14 s and d bosons between the U(5), O(6) and SU(3) limits: the lowest L = 0 level

In the interacting boson model of a nucleus, 14 bosons occupy one s and five d states. With n_d the number of d bosons, d̃_m = (−1)^m d_(−m) and T_k = [d† × d̃] coupled to rank k,
H = 110 n_d − Q·Q + 2 T₃·T₃, Q = d†s + s†d̃ − 0.2 (√7/2) T₂,
in units of the quadrupole strength. Bound E, the lowest energy with angular momentum L = 0.

After allowing for any numerical error, bounds are rounded outwards (lower ones down, upper ones up), and gaps come from the printed numbers. In the pair matrices, diagonal elements are rounded down, and the others away from zero.

Q = 0.8 Q′ + 0.2 Q″ mixes generators of O(6) and SU(3), so Q·Q = 0.8 Q′·Q′ + 0.2 Q″·Q″ − 0.28 T₂·T₂. In the labels σ of O(6) and τ of O(5), Q′·Q′ = σ(σ + 4) − τ(τ + 3), while Q″·Q″ = C/2 − 3L(L + 1)/8 with the SU(3) Casimir C = λ² + μ² + λμ + 3λ + 3μ, and T₂·T₂ = [4n_d(n_d + 5) − 4τ(τ + 3) + L(L + 1)]/14. Also T₃·T₃ = τ(τ + 3)/2 − L(L + 1)/10. So at L = 0, H = f − 0.8 σ(σ + 4) − 0.1 C, with f = 110.4 n_d + 0.08 n_d² + 1.72 τ(τ + 3), and E is at least the sum of the parts' minima. This L allows τ = 0, 3, 6, 9, 12 with n_d = τ, τ + 2, …, and f is least at n_d = 0, τ = 0. With σ ≤ 14 and C ≤ 28·31 (at λ = 28, μ = 0), E ≥ 0 − 201.6 − 86.8 ≥ −288.40. The first two parts both conserve τ, and together are tridiagonal in n_d, since σ(σ + 4) = 14·18 − P†P with P = d̃·d̃ − s². At τ = 0 the diagonal is (−56, 133.12, 335.68, 551.68, 781.12, 1024, 1280.32, 1550.08) and the off-diagonal −0.8·(√1820, √3696, √4860, √4928, √3900, √2160, √476), with no eigenvalue below −62.16. Next, τ = 3 has none below 241.94, τ = 6 none below 596.09 and τ = 9 none below 997.89, nor does the remaining τ. So E ≥ −62.16 − 86.8 ≥ −148.96.

H is also a sum over 91 pairs, once one-body terms are shared among 13 partners. On the pair states (s², d²) of spin 0, (sd, d²) of spin 2 and d² of spin 4, the pair Hamiltonian, rounded so that its lowest eigenvalues can only fall, is [−0.7693, −4.4722; −4.4722, 11.4492], [6.21, 0.7484; 0.7484, 20.4192] and 17.5492, with lowest eigenvalues ≥ −2.2313, 6.1706 and 17.5492. So E ≥ 91·(−2.2313) ≥ −203.05. Fixing ⟨L·L⟩ = 0 gives −120.29. That optimum is no state, since its unrounded moments give ⟨|d†s − s†d̃|²⟩ ≈ −29 and ⟨T₃·T₃⟩ ≈ −2.8.

Squares of one-body operators can't be negative, so they can be subtracted from H first, as can any multiple of L·L, which vanishes in this sector. The best choice, rounded, is O₁†·O₁ + 14.9674 T₃·T₃ + 1.28556 L·L, with O₁ = −0.3019 d†s + 2.1008 s†d̃ + 0.2224 (√7/2) T₂. The pair matrices become [−0.8394, −1.6358; −1.6358, 63.5088], [−0.881, −0.0002; −0.0002, −0.8809] and −0.881, with lowest eigenvalues ≥ −0.881, −0.8812 and −0.881. So E ≥ 91·(−0.8812) ≥ −80.19. Unrounded, the bound is −80.17. Reoptimized, it falls to −96.83 without the squares of rank 2 and −80.20 without T₃·T₃, while any other one kind can be left out to these digits.

The lowest L = 0 states of the three symmetry limits, and diagonalization (588 states), give upper bounds. The relaxations' moments are uncertified.
source | bound on E | ⟨n_d⟩ | ⟨n_d²⟩ | ⟨Q·Q⟩ | ⟨T₃·T₃⟩
U(5) vibrator | ≤ −69.99 | 0 | 0 | 70.00 | 0
O(6) γ-soft rotor | ≤ 413.92 | 6.07 | 40.73 | 253.42 | 0.00
SU(3) rotor | ≤ 759.02 | 8.99 | 84.12 | 246.88 | 8.63
diagonalization | ≤ −80.11 | 0.11 | 0.24 | 92.46 | 0.0003
with squares (40 ms) | ≥ −80.17 | 0.11 | 0.24 | 92.67 | 0.00
pairs and L·L (20 ms) | ≥ −120.29 | 0.46 | 6.48 | 165.67 | −2.78
So −80.17 ≤ E ≤ −80.11, with the lower bound from the unrounded squares, which aren't printed. Relative to the quadrupole energy 92.46, the gaps are 225% for the separate Casimirs, 74% for the tridiagonal bound, 43% for pairs with ⟨L·L⟩ fixed and 0.065% with squares.

Two lower bounds and the upper bound, for even L up to 8:
L | tridiagonal | with squares | E ≤
0 | −148.96 | −80.17 | −80.11
2 | −53.98 | −68.40 | 9.05
4 | 45.96 | −40.83 | 103.49
6 | 150.73 | 2.50 | 203.02
8 | 260.21 | 61.58 | 307.46
E(2) − E(0) lies between 26.13 and 89.22, and the ratio [E(4) − E(0)]/[E(2) − E(0)] between 1.41 and 7.03.